Stark shift of SeF₂ at 60 kV/cm

Treat SeF₂ as a rigid rotor with principal axes a, b and c, ignoring nuclear spin. Its calculated dipole (B3LYP/def2-TZVPPD) is 1.99 D along the b axis. With no angular momentum about the field, a state is a function of the field's direction n = (x, y, z) in the frame (a, b, c). In GHz, with its rounded rotational constants, a coupling of 0.5034 per D·kV/cm and L = −i n×∇ on the unit sphere,

H = 14.6 L_x² + 7.78 L_y² + 5.08 L_z² − 60.1y.

Bound its lowest eigenvalue E, and how well 60 kV/cm orients the dipole. All claims are about this model, not about experiment.

Bounds, including derived ones and any figure marked "at least", are rounded outwards (lower ones down, upper ones up). Gaps and percentages come from the printed bounds.

The field term alone gives E ≥ −60.1. To use the kinetic energy, take Barta's bound E ≥ min Hψ/ψ with ψ = exp(k·n). The linear part of this local energy is (19.68k_y − 60.1)y, when k_x = k_z = 0, and the rest is −14.6(n×k)_x² − 7.78(n×k)_y² − 5.08(n×k)_z². Cancelling the linear part, with k ≈ (0, 3.05, 0), proves E ≥ −137, worse than before. The better choice k = (0, 1.3, 0) has

Hψ/ψ ≈ −34.516y − 8.585x² − 24.674z².

Add 24.68(x² + y² + z² − 1), which is zero, and complete the squares:

16.09x² + 24.68(y − 0.6993)² + 0.006z² − 36.748.

Done in exact fractions, this gives E ≥ −36.75.

From above, k = (0, 1.7, 0) has |⟨n⟩| = coth 2|k| − 1/(2|k|) = 0.708112, with |k| = 1.70000, and energy (0.708112/1.70000)(9.84·1.7² − 60.1·1.7). Hence E ≤ −30.71.

For a convergent ladder, keep the spherical harmonics up to J, and within the rest replace the field term by its minimum, −60.1. That lowers H and leaves only shell J + 1 coupled; higher shells lie above 5.08(J + 2)(J + 3) − 60.1. At J = 0 the coupled levels solve E = −60.1²/[3(−40.42 − E)], the rest of shell 1 lies at −47.24 and −37.72, and the bound is the least of all these.

J | lower | Ritz (upper) | gap/|E| | time
0 | −61 | 0 | 196% | 4 ms
1 | −41 | −26 | 48% | 5 ms
2 | −31.68 | −30.69 | 3.2% | 5 ms
3 | −31.159 | −31.125 | 0.11% | 5 ms
4 | −31.14653 | −31.14581 | 0.0023% | 7 ms
5 | −31.146335 | −31.146325 | 3.2×10⁻⁵% | 8 ms
6 | −31.146333 | −31.146332 | 3.2×10⁻⁶% | 10 ms

So the exponentials miss E by 18% from below and 1.4% from above, and the ladder passes them at J = 2 and J = 3. Second-order perturbation theory, −(60.1²/19.68)/3 = −61.2, is too low by at least 30. Harmonic libration about the field, with quanta 24.71 and 41.89, gives half their sum less 60.1, or −26.8, too high by at least 4.3.

E is concave in the field, and its slope against the relative field is −60.1⟨cos⟩, for the angle between dipole and field. At 59.4 and 60.6 kV/cm it is at least −30.71526 and −31.57831, against at most −31.14633 midway. So (−30.71526 + 31.14633)/0.01 ≤ 60.1⟨cos⟩ ≤ (−31.14633 + 31.57831)/0.01, and for SeF₂ ⟨cos⟩ lies in [0.7172, 0.7188]. The next eigenvalue of this H, 12.86 above E without a field, lies in [−5.830968, −5.830965] by the last row's matrices, which is 25.3153 to 25.3154 above it.

Gaps and ratios use the printed bounds unless stated. Intermediate decimals and uncertified values are each rounded from full precision. The comparisons with E use the table's best bounds, which are tighter than the worked exponentials'.